Bosons with three-body repulsion on the diamond lattice at filling 1/2

Each site of the infinite diamond lattice holds any number of bosons, n = b†b. A site has 4 neighbours.
H = −Σ_⟨ij⟩ K_ij + Σ u_i, with K_ij = b_i†b_j + h.c. and u = n(n − 1) + (8/3)n(n − 1)(n − 2).
Bound e, the lowest energy per site at mean density ⟨n⟩ = 1/2.

Bounds and percentage ranges are rounded outwards (lower ends down, upper ends up). Gaps and other percentages come from the printed numbers.

Anderson's bound writes H as a sum of overlapping cluster Hamiltonians h, each at least its lowest level. A chemical potential handles the density: replacing u by v = u + 3.1n shifts e by 1.55. Each h conserves N = Σ n, so small N can be diagonalized (levels at or near the minimum are rounded down, to certified floors). For the tail of large N, h is bounded by a sum of one-site floors, since ±K_ij ≤ n_i + n_j.
A bond has h = −K₁₂ + ¼(v₁ + v₂). On |1, 1⟩, |2, 0⟩ (symmetrized) it is [1.55, −2; −2, 2.05]. For N = 0…2 the lowest levels are 0, −0.2251, −0.216. For whole n the floor is (2/3)n³ − 1.75n² + (103/120)n ≥ 0.3n − 0.55 on each end, so h ≥ 0.3N − 1.1, which is at least −0.2 from N = 3 on. So e ≥ −1.55 + 2 × (−0.2251) ≥ −2.001.

For the star of bonds around a site, let h be 0.55u + 1.6n at the centre, plus the mean of 0.45u + 1.57n − 2K over its 4 neighbours. For N = 0…5 the lowest levels are 0, −0.172, −0.2655, −0.2653, −0.165, 0.046, and none is below 0.386 from there to N = 9. For whole n the floor is (22/15)n³ − 3.85n² + (119/60)n ≥ 0.7n − 1.1 on the centre and 0.3n³ − 0.7875n² + 0.38n ≥ 0.7n − 1.39 on each of 4 tips, so h ≥ 0.7N − 6.66, which is at least 0.34 from N = 10 on. The stars add up to H with u replaced by u + 3.17n, so e ≥ −1.585 − 0.2655 ≥ −1.851.

Trial states bound e from above. The best Gutzwiller product of one-site states that was found has probabilities P(0), P(1), … ≈ 0.568, 0.366, 0.065, 0.001, <0.001, … with |⟨b⟩| = 0.69. From its unrounded amplitudes, on-site energy 0.162 and hopping −1.907 give e ≤ −1.745. Products of clusters of 2 sites, holding 1/4 of the bonds, give −1.750. Those of 4 sites, holding 3/8 of the bonds, give −1.752.

In the table, a cluster's bonds first have equal weights within a class, each with its share of its ends. Then each u, n and bond gets its own weight. The chemical potential is optimized for every entry. Sectors up to the listed N are certified one by one, on symmetric states, which hold the lowest level by Perron–Frobenius. A double star is a bond and every bond that touches it. Gaps from the reweighted bounds to −1.752 are relative to T = 1.91, the size of the hopping energy in the cluster product.
clusters | sites | N ≤ | states in the largest sector | e ≥ (equal) | e ≥ (reweighted) | gap | seconds
bonds | 2 | 24 | 13 | −2.001 | −2.001 | 13% | 0.09
stars | 5 | 9 | 71 | −1.851 | −1.851 | 5.2% | 0.2
hexagons | 6 | 9 | 185 | −1.856 | −1.856 | 5.4% | 0.1
double stars | 8 | 14 | 4406 | −1.831 | −1.825 | 3.8% | 2

Once averaged over the lattice's symmetries, a state has the same ⟨n⟩, ⟨u⟩ and ⟨K⟩ throughout each class, and reweighting exploits that. The optimum of the equally weighted double stars has these uncertified averages:
part | averages | its best share of the class's u or K
α: 2 sites of degree 4 | ⟨n⟩ = 0.50, ⟨u⟩ = 0.126 | 0.70
β: 6 sites of degree 1 | ⟨n⟩ = 0.50, ⟨u⟩ = 0.112 | 0.30
1 bond α–α | ⟨K⟩ = 0.94 | 0.31
6 bonds α–β | ⟨K⟩ = 0.98 | 0.69
After reweighting, ⟨u⟩ = 0.125 on sites and ⟨K⟩ = 0.97 on bonds. Leaving the weights of n, of u or of the bonds unoptimized gives −1.827, −1.827 or −1.831. With all weights free, also making equivalent sites agree on every P(n) up to n = 4 adds nothing visible. At the reweighted optimum (−1.825) the 8-site cluster has N = 4, and P(n) ≈ 0.557, 0.386, 0.056, 0.001, <0.001, … on a site of degree 4, against 0.567, 0.368, 0.064, 0.001, <0.001, … in the cluster product. Thus −1.825 ≤ e ≤ −1.752, and the Gutzwiller bound is too high by 0.36% to 4.2% of T.

With the hopping scaled by s, using reweighted double stars:
s | e ≥ | Gutzwiller e ≤ | its largest |⟨b⟩|
1/4 | −0.395 | −0.358 | 0.65
1/2 | −0.860 | −0.805 | 0.68
3/4 | −1.340 | −1.271 | 0.69
5/4 | −2.314 | −2.224 | 0.69
3/2 | −2.804 | −2.707 | 0.70
2 | −3.790 | −3.678 | 0.70
As e is concave in s, the true hopping energy at s = 1 is at least (−3.79 + 1.752)/1 = −2.038 and at most (−1.752 + 0.395)/0.75 < −1.809.